Exactly solvable pieces for the spin-1 Heisenberg model on the J₁–J₂ kagome lattice, J = (1, 1)

Spins 1 sit on the infinite J₁–J₂ kagome lattice. Its 2D cell has three sites (A1 to A3), and A2(1,−1) is A2 shifted by (1,−1) cells. Each cell's twelve bonds form two symmetry classes:
class 1, J₁ = 1: A1–A2, A1–A2(1,−1), A1–A3, A1–A3(0,−1), A2–A3, A2–A3(−1,0) (first neighbours, making a connected net)
class 2, J₂ = 1: A1–A2(1,0), A1–A2(0,−1), A1–A3(−1,0), A1–A3(1,−1), A2–A3(0,−1), A2–A3(−1,1) (second neighbours, making separate nets)
H = Σ J Sᵢ·Sⱼ counts each bond once, with ħ = 1. Bound the ground-state energy per site, e.

Decimal bounds are rounded outwards (lower ones down, upper ones up). Gaps and percentages come from the printed numbers.

Let cₖ be the mean of ⟨S·S⟩ over class k. The classes have 2 and 2 bonds per site, so e = 2c₁ + 2c₂. An operator inequality on a small piece, averaged over its symmetry copies, constrains c₁ and c₂ in any state. Minimizing e under such constraints gives a lower bound. A piece's sites are numbered as listed, and a sum of spins shares its letter with its quantum number.

Single bonds allow −2 ≤ c₁, c₂ ≤ 1, so e ≥ −8, with the optimum c = (−2, −2).

Stars.
(a) On the eight-arm star {A1, A2, A3, A2(1,0), A2(0,−1), A3(−1,0), A3(0,−1), A2(1,−1), A3(1,−1)}, K = S₂+…+S₉ and T = S₁+K give S₁·K = (1/2)T(T+1) − (1/2)K(K+1) − 1, with minimum −9 at (K, T) = (8, 7) (next −8 at (7, 6), then −7 at (6, 5)). Its bonds 1–2, 1–3, 1–7, 1–8 (class 1) and 1–4, 1–5, 1–6, 1–9 (class 2) give 4c₁ + 4c₂ ≥ −9, which the last optimum's −16 violates.
By (a), e = (1/2)(4c₁ + 4c₂) ≥ −9/2, now at c = (−1, −5/4).

Simplices.
(b) On the triangle {A1, A2(1,0), A3(1,−1)}, T = S₁+S₂+S₃ gives S₁·S₂ + S₁·S₃ + S₂·S₃ = (1/2)T(T+1) − 3, with minimum −3 at T = 0 (next −2 at 1, then 0 at 2). Its three bonds of class 2 give 3c₂ ≥ −3, which the last optimum's −15/4 violates.
(c) The triangle {A1, A3, A2(1,0)} has the levels of (b). Its bonds 1–2, 2–3 (class 1) and 1–3 (class 2) give 2c₁ + c₂ ≥ −3, which the last optimum's −13/4 violates.
By (b) and (c), e = (1/3)(3c₂) + (2c₁ + c₂) ≥ −1 − 3 = −4, now at c = (−1, −1).

Complete multipartite pieces gain nothing, as c = (−1, −1) still satisfies all 3 inequalities kept for these pieces, which aren't listed here.

Pieces with weighted inner bonds.
(d) On the four-triangle windmill {A1, A2, A3(−1,0), A3, A2(1,0), A2(0,−1), A3(0,−1), A2(1,−1), A3(1,−1)}, K = S₂+S₃, L = S₄+S₅, M = S₆+S₇, N = S₈+S₉, P = K+L+M+N and T = S₁+P give 2S₁·P + S₈·S₉ + S₆·S₇ + S₄·S₅ + S₂·S₃ = T(T+1) − P(P+1) + (1/2)N(N+1) + (1/2)M(M+1) + (1/2)L(L+1) + (1/2)K(K+1) − 10, with minimum −14 at (K, L, M, N, P, T) = (1, 1, 1, 1, 4, 3), (1, 1, 1, 2, 5, 4), (1, 1, 2, 2, 6, 5), (1, 2, 2, 2, 7, 6) and (2, 2, 2, 2, 8, 7) (next −13), up to swapping like groups of sites. Its eight class-1 and four class-2 bonds, counted with their weights, give 12c₁ + 8c₂ ≥ −14, which the last optimum's −20 violates.
(e) The four-triangle windmill {A1, A2, A3(0,−1), A3, A2(1,−1), A2(1,0), A3(1,−1), A2(0,−1), A3(−1,0)} has the levels of (d). Its four class-1 and eight class-2 bonds, counted with their weights, give 8c₁ + 12c₂ ≥ −14, which the last optimum's −20 violates.
By (d) and (e), e = (1/10)(12c₁ + 8c₂) + (1/10)(8c₁ + 12c₂) ≥ −7/5 − 7/5 = −14/5, now at c = (−7/10, −7/10).

Trial states give upper bounds.
Point the spins in a plane, with A1 at 0°, A2 at 120°, A3 at 240° in every cell. Then c₁ = cos 120° and c₂ = cos 120°, so e ≤ −2.
Put A3 down and A1 and A2 up in every cell. Then 4 of 6 and 4 of 6 bonds are antiparallel, so c = (−1/3, −1/3) and e ≤ −4/3 < −1.3333.
On each antiparallel bond, with i up and j down, now apply exp(−2iθ SˣᵢSʸⱼ), and write s = sin θ, u = cos θ. These gates commute, and a partner of spin S shortens a site's mean spin by u^(2S). Summing 2S over a site's partners gives m = 8 (A1, A2) and 16 (A3). With g = uᵐ⁻¹, a gated bond's ⟨S·S⟩ is multiplied by gᵢgⱼ + s(gᵢ + gⱼ), and any other's by u^(2S) for each partner that its ends don't share:
  c₁ = (1/3)u⁴ − (2/3)u²² − (2/3)su⁷ − (2/3)su¹⁵
  c₂ = (1/3)u⁸ − (2/3)u²² − (2/3)su⁷ − (2/3)su¹⁵
At s = 0.1, c ≈ (−0.39638, −0.40288) and e ≤ −1.5985.

Each row keeps the pieces above it, except in the last column. Gaps run from the exact fractions above to the −2 of the coplanar state, relative to its magnitude.
pieces added | inequalities kept for these pieces (the strongest for each left side) | e ≥ | gap | e ≥ from these and single bonds
single bonds | 4 | −8.0000 | 300% | −8.0000
stars | 7 | −4.5000 | 125% | −4.5000
simplices | 3 | −4.0000 | 100% | −4.0000
complete multipartite pieces | 3 | −4.0000 | 100% | −5.0000
pieces with weighted inner bonds | 64 | −2.8000 | 40% | −2.8000
The last column also rests on:
  4c₁ + 4c₂ ≥ −10, from equal weights on the complete bipartite graph of 2 + 4 sites {A1, A1(1,0), A3, A2(1,0), A2(1,−1), A3(1,−1)}
  for complete multipartite pieces, e = (1/2)(4c₁ + 4c₂) ≥ −5
Of the inequalities kept in all rows together, 71 aren't printed above, as no bound in the table needs them.

So −2.8000 ≤ e ≤ −2.0000. The coplanar state, with c = (−1/2, −1/2), leaves slack 4 in (d) and 4 in (e). Multiplied by 1/10 and 1/10, that is 50% and 50% of the gap of 4/5. With e ≤ −2, single bonds and the lettered inequalities force −1.500 ≤ c₁ ≤ 0.000; −1.000 ≤ c₂ ≤ 0.500.

Varying J₂ alone also uses:
  10c₁ ≥ −8, from weights 2 (1–2, 1–3, 1–4, 1–5) and 1 (2–3, 4–5) on the bow tie {A1, A2, A3, A3(0,−1), A2(1,−1)}
  10c₂ ≥ −8, from weights 2 (1–2, 1–3, 1–4, 1–5) and 1 (2–3, 4–5) on the bow tie {A1, A2(1,0), A3(1,−1), A2(0,−1), A3(−1,0)}
  14c₁ + 2c₂ ≥ −12, from weights 3 (1–2, 1–3, 1–4, 1–5) and 1 (2–4, 2–5, 3–4, 3–5) on the square pyramid {A1, A2, A2(1,−1), A3, A3(0,−1)}
The bound is then a broken line:
J₂ | optimal c | e ≥
0 to 1/7 | (−4/5, −2/5) | −8/5 − (4/5)J₂
1/7 to 2/3 | (−17/22, −13/22) | −17/11 − (13/11)J₂
2/3 to 3/2 | (−7/10, −7/10) | −7/5 − (7/5)J₂
3/2 to 2 | (−11/20, −4/5) | −11/10 − (8/5)J₂